Casimir bounds for Fe₆ as a sulfide-bridged prismane

Sites 1, 5 are Fe³⁺ (s = 5/2); sites 2, 3, 4, 6 are Fe²⁺ (s = 2). H = Σ J Sᵢ·Sⱼ over 12 bonds (model values, cm⁻¹):
J = 200 on 1–2, 1–3, 1–5, 1–6, 3–5, 4–5, 5–6
J = 100 on 2–3, 2–4, 2–6, 3–4, 4–6
Bound E₀, the lowest of its 22,500 energies, by splitting H into solvable pieces.

Bounds, including those in the coupled state's steps, are rounded outwards (lower ones down, upper ones up). Gaps, the slack and its shares come from the printed numbers.

If H is a sum of pieces, E₀ is at least the sum of their lowest eigenvalues. S(A) sums the spins on the sites A, so S(A)² = Σ s(s+1) + 2Σ Sᵢ·Sⱼ. Two such spins of sizes a and b, coupled to c (written a ⊗ b → c), have S(A)·S(B) = [c(c+1) − a(a+1) − b(b+1)]/2. Images are under the 4 symmetries generated by (3 6) and (1 5)(2 4).

Minimizing each bond, E₀ ≥ −6×200×2×(5/2 + 1) − 200×(5/2)×(5/2 + 1) − 5×100×2×(2 + 1) = −13150. That would need S₁·S(2,3,5,6) = −3×7 − 8.75 = −29.75, below its minimum −23.75.

A star is a site with some of its neighbours. A linear program shares the couplings among stars:
  100 S₁·S(2,3,5,6) ≥ −100×(5/2)×(17/2 + 1) = −2375; likewise S₅·S(1,3,4,6)
  50 S₂·S(1,3,4,6) ≥ −50×2×(17/2 + 1) = −950; likewise S₄·S(2,3,5,6)
  50 S₃·S(1,2,4,5) ≥ −50×2×(9 + 1) = −1000; likewise S₆·S(1,2,4,5)
  50 S₁·S(2,3,6) ≥ −50×(5/2)×(6 + 1) = −875; likewise S₅·S(3,4,6)
Pairs in several pieces get their full J: 100 + 2×50 = 200 on 1–2, 1–3; 2×100 = 200 on 1–5; 2×50 = 100 on 2–3, 2–4 (and pairs equivalent by symmetry). So E₀ ≥ −2×2375 − 2×950 − 2×1000 − 2×875 = −10400. No weights do better: ⟨Sᵢ·Sⱼ⟩ = −6.25 on 1–2, 1–5, 4–5; −5.625 on 1–3, 1–6, 3–5, 5–6; −4.375 on 2–3, 2–6, 3–4, 4–6; −4 on 2–4 obeys all such inequalities at this energy. But it makes S(1,2,3)² = 20.75 + 2×(−6.25 − 5.625 − 4.375) = −11.75, below its minimum 0.75.

Adding triangles:
  50 S(1,2,3)² ≥ 50×(1/2)×(3/2) = 37.5; likewise S(1,2,6)², S(3,4,5)² and S(4,5,6)²
  50 S(1,3,5)² ≥ 0; likewise S(1,5,6)²
  100 S₂·S₄ ≥ −100×2×(2 + 1) = −600
Pairs in several pieces get their full J: 2×100 = 200 on 1–2, 1–3, 1–5 (and pairs equivalent by symmetry). Subtract the squares' s(s+1) terms, 400×8.75 + 500×6 = 6500. So E₀ ≥ 4×37.5 − 600 − 6500 = −6950. Bicliques such as S(1,4)·S(2,3,5,6) gain nothing.

S(A)², S(B)² and S(A)·S(B) commute, so mixed pieces are solvable too, bonded or not:
  100 S₁·S(2,3,5,6) + 26.5 S(2,3,5,6)² is least at 5/2 ⊗ 9/2 → 2: 100×(−13.75) + 26.5×24.75 = −719.125 [2 images]
  25 S(1,2)·S(3,6) + 25 S(1,2)² − 26.5 S(3,6)² is least at 5/2 ⊗ 4 → 3/2: 25×(−12.5) + 25×8.75 − 26.5×20 = −623.75 [2 images]
  25 S₂·S(1,3,4) + 5.5 S(1,3,4)² is least at 2 ⊗ 9/2 → 5/2: 25×(−11) + 5.5×24.75 = −138.875 [4 images]
  −14 S₂·S(3,5) + 5.5 S(3,5)² is least at 2 ⊗ 5/2 → 9/2: −14×5 + 5.5×8.75 = −21.875 [4 images]
  −47 S₁·S₄ ≥ −47×(5/2)×2 = −235; likewise S₂·S₅
Pairs in several pieces get their full J: 100 + 50 + 2×25 = 200 on 1–2; 100 + 53 + 25 + 2×11 = 200 on 1–3; 53 + 2×11 − 2×14 − 47 = 0 on 1–4; 2×100 = 200 on 1–5; 53 + 2×25 + 11 − 14 = 100 on 2–3; 4×25 = 100 on 2–4; 2×53 − 2×53 = 0 on 3–6 (and pairs equivalent by symmetry). Subtract the squares' s(s+1) terms, 147×8.75 + 169×6 = 2300.25. So E₀ ≥ −2×719.125 − 2×623.75 − 4×138.875 − 4×21.875 − 2×235 − 2300.25 = −6099.

Any state's mean energy bounds E₀ from above. A collinear state with 2, 5 down frustrates 1–3, 1–6, 3–4, 4–6 and gives −1250 − 4×1000 − 3×400 + 2×400 + 2×1000 = −3650. In a coupled state Sᵢ acts as gᵢS(A) (projection theorem), with g = 1 at first. Joining A to B adds the energy K times the product S(A)·S(B), where K = Σ J gᵢgⱼ over the bonds between them:
  Align S(1,4) to 9/2: g = 4/9 for s = 2 and 5/9 for s = 5/2.
  Align S(2,5) to 9/2: g = 4/9 for s = 2 and 5/9 for s = 5/2.
  Align S(3,6) to 4: g = 1/2.
  S(1,4) with S(3,6), 9/2 ⊗ 4 → 9/2: product (24.75 − 24.75 − 20)/2 = −10, K = 2×200×(1/2)×(5/9) + 2×100×(4/9)×(1/2) = 1400/9, energy −14000/9; g scales by (24.75 − 10)/24.75 = 59/99 and 40/99.
  S(1,3,4,6) with S(2,5), 9/2 ⊗ 9/2 → 0: product (0 − 24.75 − 24.75)/2 = −24.75, K = 200×(295/891)×(4/9) + 200×(295/891)×(5/9) + 2×100×(20/99)×(4/9) + 2×200×(20/99)×(5/9) + 100×(236/891)×(4/9) + 200×(236/891)×(5/9) > 170.2706, energy < −4214.19.
So E₀ ≤ −14000/9 − 4214.19 < −5769.7, with S = 0.

method | certified E₀ | relative gap to −5866.6
12 bonds | ≥ −13150.0 | 124%
+ 66 stars | ≥ −10400.0 | 77%
+ 8 triangles | ≥ −6950.0 | 18%
+ 30 bicliques | ≥ −6950.0 | 18%
14 pieces as above | ≥ −6099.0 | 4.0%
best mixed pieces found (<0.1 s) | ≥ −6097.3 | 3.9%
SDP, ⟨O†O⟩ ≥ 0 for O linear in the spins (7 moments, <0.1 s) | ≥ −6975.4 | 19%
SDP, O quadratic (51 moments, <0.1 s) | ≥ −5900.0 | 0.57%
collinear | ≤ −3650.0 | 38%
coupled | ≤ −5769.7 | 1.7%
diagonalization (blocks ≤ 365, 0.2 s) | −5866.7 to −5866.6 | 0

Uncertified ⟨Sᵢ·Sⱼ⟩, averaged over images, in the ground state (coupled state in brackets): −3.86 (−3.64) on 1–2, −3.60 (−2.78) on 1–3, −2.41 (−4.55) on 1–5, −1.40 (−2.22) on 2–3, −4.04 (−2.91) on 2–4. The last split's slack, −5866.6 + 6099 = 232.4, divides among its pieces by how far their means in that state (from unrounded correlations) exceed their minima:
piece | mean | minimum | share with images
25 S₂·S(1,3,4) + 5.5 S(1,3,4)² | −121.6 | −138.875 | 30%
−14 S₂·S(3,5) + 5.5 S(3,5)² | −4.6 | −21.875 | 30%
25 S(1,2)·S(3,6) + 25 S(1,2)² − 26.5 S(3,6)² | −604 | −623.75 | 17%
−47 S₁·S₄ | −221 | −235 | 12%
100 S₁·S(2,3,5,6) + 26.5 S(2,3,5,6)² | −705.3 | −719.125 | 12%
Rounding makes the shares total 101%.

Diagonalization finds S = 0 for the ground state. It puts other total spins, led by 1, above −5858.1, so at least 8.5 cm⁻¹ higher.